Bounds on BLiH⁷⁺ (isosceles triangle with apex angle 120°, R = 0.8 bohr) carried over from other molecules

Two electrons move in the continuum around fixed nuclei: B and H are each a distance R from Li, at an angle of 120°, where R = 0.8. In atomic units Ĥ = h₁ + h₂ + 1/r₁₂, with h = −∇²/2 − 5/r_B − 3/r_Li − 1/r_H. Energies omit the nuclear repulsion, 3/0.8 + 15/0.8 + 5/1.386 ≈ 26.108. The point group is Cs, with B at (0.41, 0, 0), Li at (−0.38, −0.15, 0) and H at (−0.90, 0.45, 0). How well do certified results for other charges and sizes bound the energy E of its lowest singlet and triplet, with no new integral?

Bounds are rounded outwards (lower ones down, upper ones up), with L/κ and its weighted sum rounded down and the cost of missing charge up. Percentages come from the printed numbers.

Let another molecule have the certified lower bound L, and fit on some of these centres when enlarged κ times. Scaling gives κT − ΣZ/r + 1/r₁₂ ≥ L/κ with its charges Z, where T is the kinetic energy. From a library of solved molecules of comparable charge and size, a linear program picks some, with weights w that use no more repulsion than Ĥ has (Σw ≤ 1), and leave a share t = 1 − Σwκ ≥ 0 of T. If charges totalling z are missing once w is rounded down, they and tT are bounded like a hydrogenic atom, which costs z²/t for singlets and 5z²/(8t) for triplets. Then E is at least Σ wL/κ less that cost. Each row names a molecule, its charges and the centres that it is put on, and κ is the first two centres' distance here over that in the molecule (rounded up if irrational).

singlets of diatomics | L | κ | Z at B | Z at Li | Z at H | L/κ | w
LiHe³⁺ (3, 2) on B, Li | −10.109 | 0.8/1.5 = 8/15 | 3 | 2 | 0 | −18.955 | 0.333
Be₂⁶⁺ (4, 4) on B, Li | −23.854 | 0.8/1 = 0.8 | 4 | 4 | 0 | −29.818 | 0.081
CB⁹⁺ (6, 5) on B, Li | −51.191 | 0.8/0.6 = 4/3 | 6 | 5 | 0 | −38.394 | 0.303
CB⁹⁺ (6, 5) on B, H | −40.480 | 1.385641/1.25 ≈ 1.10852 | 6 | 0 | 5 | −36.518 | 0.2
OC¹²⁺ (8, 6) on B, Li | −84.816 | 0.8/0.5 = 1.6 | 8 | 6 | 0 | −53.010 | 0.081
weighted sum |  | 0.997704 | 4.989 | 2.991 | 1 | −31.9581 | 0.998

With z = 0.011 + 0.009 and t = 0.002296, E ≥ −31.9581 − 0.1743 = −32.1324.

singlets of up to three centres | L | κ | Z at B | Z at Li | Z at H | L/κ | w
BeHe₂⁶⁺ (4, 2, 2) on B, Li, H | −20.241 | 0.8/1 = 0.8 | 4 | 2 | 2 | −25.302 | 0.5
BLi⁶⁺ (5, 3) on B, Li | −29.883 | 0.8/0.8 = 1 | 5 | 3 | 0 | −29.883 | 1/3
OC¹²⁺ (8, 6) on B, Li | −84.816 | 0.8/0.5 = 1.6 | 8 | 6 | 0 | −53.010 | 1/6
weighted sum |  | 1 | 5 | 3 | 1 | −31.4470 | 1

No charge is missing, so E ≥ −31.4470. From above, the library's best singlet trial function for this shape, that of BeHeH⁵⁺ (4, 2, 1) on B, Li, H, with κ = 0.8, has T ≤ 13.208, 1/r₁₂ ≤ 2.105 and Σ1/r ≥ 7.150 at B, 2.251 at Li and 1.218 at H, so E ≤ 13.208/0.8² + (2.105 − 5·7.150 − 3·2.251 − 1.218)/0.8 ≤ −31.382.

triplets of diatomics | L | κ | Z at B | Z at Li | Z at H | L/κ | w
LiHe³⁺ (3, 2) on B, Li | −9.062 | 0.8/1.5 = 8/15 | 3 | 2 | 0 | −16.992 | 0.039
Li₂⁴⁺ (3, 3) on B, Li | −12.860 | 0.8/1.25 = 0.64 | 3 | 3 | 0 | −20.094 | 0.482
CB⁹⁺ (6, 5) on B, Li | −46.157 | 0.8/0.6 = 4/3 | 6 | 5 | 0 | −34.618 | 0.196
OB¹¹⁺ (8, 5) on B, H | −56.676 | 1.385641/1 ≈ 1.38565 | 8 | 0 | 5 | −40.903 | 0.2
OC¹²⁺ (8, 6) on B, Li | −74.797 | 0.8/0.5 = 1.6 | 8 | 6 | 0 | −46.749 | 0.082
weighted sum |  | 299683/300000 | 4.995 | 2.996 | 1 | −29.1472 | 0.999

With z = 0.005 + 0.004 and t = 317/300000, E ≥ −29.1472 − 0.0480 = −29.1952.

triplets of up to three centres | L | κ | Z at B | Z at Li | Z at H | L/κ | w
BeHeH⁵⁺ (4, 2, 1) on B, Li, H | −16.036 | 0.8/1 = 0.8 | 4 | 2 | 1 | −20.045 | 0.25
BeHe₂⁶⁺ (4, 2, 2) on B, Li, H | −17.838 | 0.8/1 = 0.8 | 4 | 2 | 2 | −22.298 | 0.25
BeLiH⁶⁺ (4, 3, 1) on B, Li, H | −19.781 | 0.8/1 = 0.8 | 4 | 3 | 1 | −24.727 | 0.25
OB¹¹⁺ (8, 5) on B, Li | −66.849 | 0.8/0.5 = 1.6 | 8 | 5 | 0 | −41.781 | 0.25
weighted sum |  | 1 | 5 | 3 | 1 | −27.2128 | 1

No charge is missing, so E ≥ −27.2128. From above, the library's best triplet trial function for this shape, that of LiHeH⁴⁺ (3, 2, 1) on B, Li, H, with κ = 0.64, has T ≤ 7.355, 1/r₁₂ ≤ 0.741 and Σ1/r ≥ 3.852 at B, 2.953 at Li and 1.344 at H, so E ≤ 7.355/0.64² + (0.741 − 5·3.852 − 3·2.953 − 1.344)/0.64 ≤ −26.921.

Solving this system directly shows the losses. In brackets is each bound's distance from the direct upper bound, relative to the ionization energy (the ion's ground energy, from a separate trial function, less this level's upper bound: −17.124 + 31.413 = 14.289 for ¹A′, −17.124 + 27.030 = 9.906 for ³A′):

spin | direct enclosure | direct, without electron repulsion | carried lower bounds | carried upper bound
singlet | [−31.4130686, −31.4130178] | −34.250 (20%) | −32.1324 (5.0%), −31.4470 (0.24%) | −31.382 (0.22%)
triplet | [−27.030821, −27.030618] | −28.260 (12%) | −29.1952 (22%), −27.2128 (1.8%) | −26.921 (1.1%)

The carried bounds alone put the triplet at least 4.1692 above the singlet.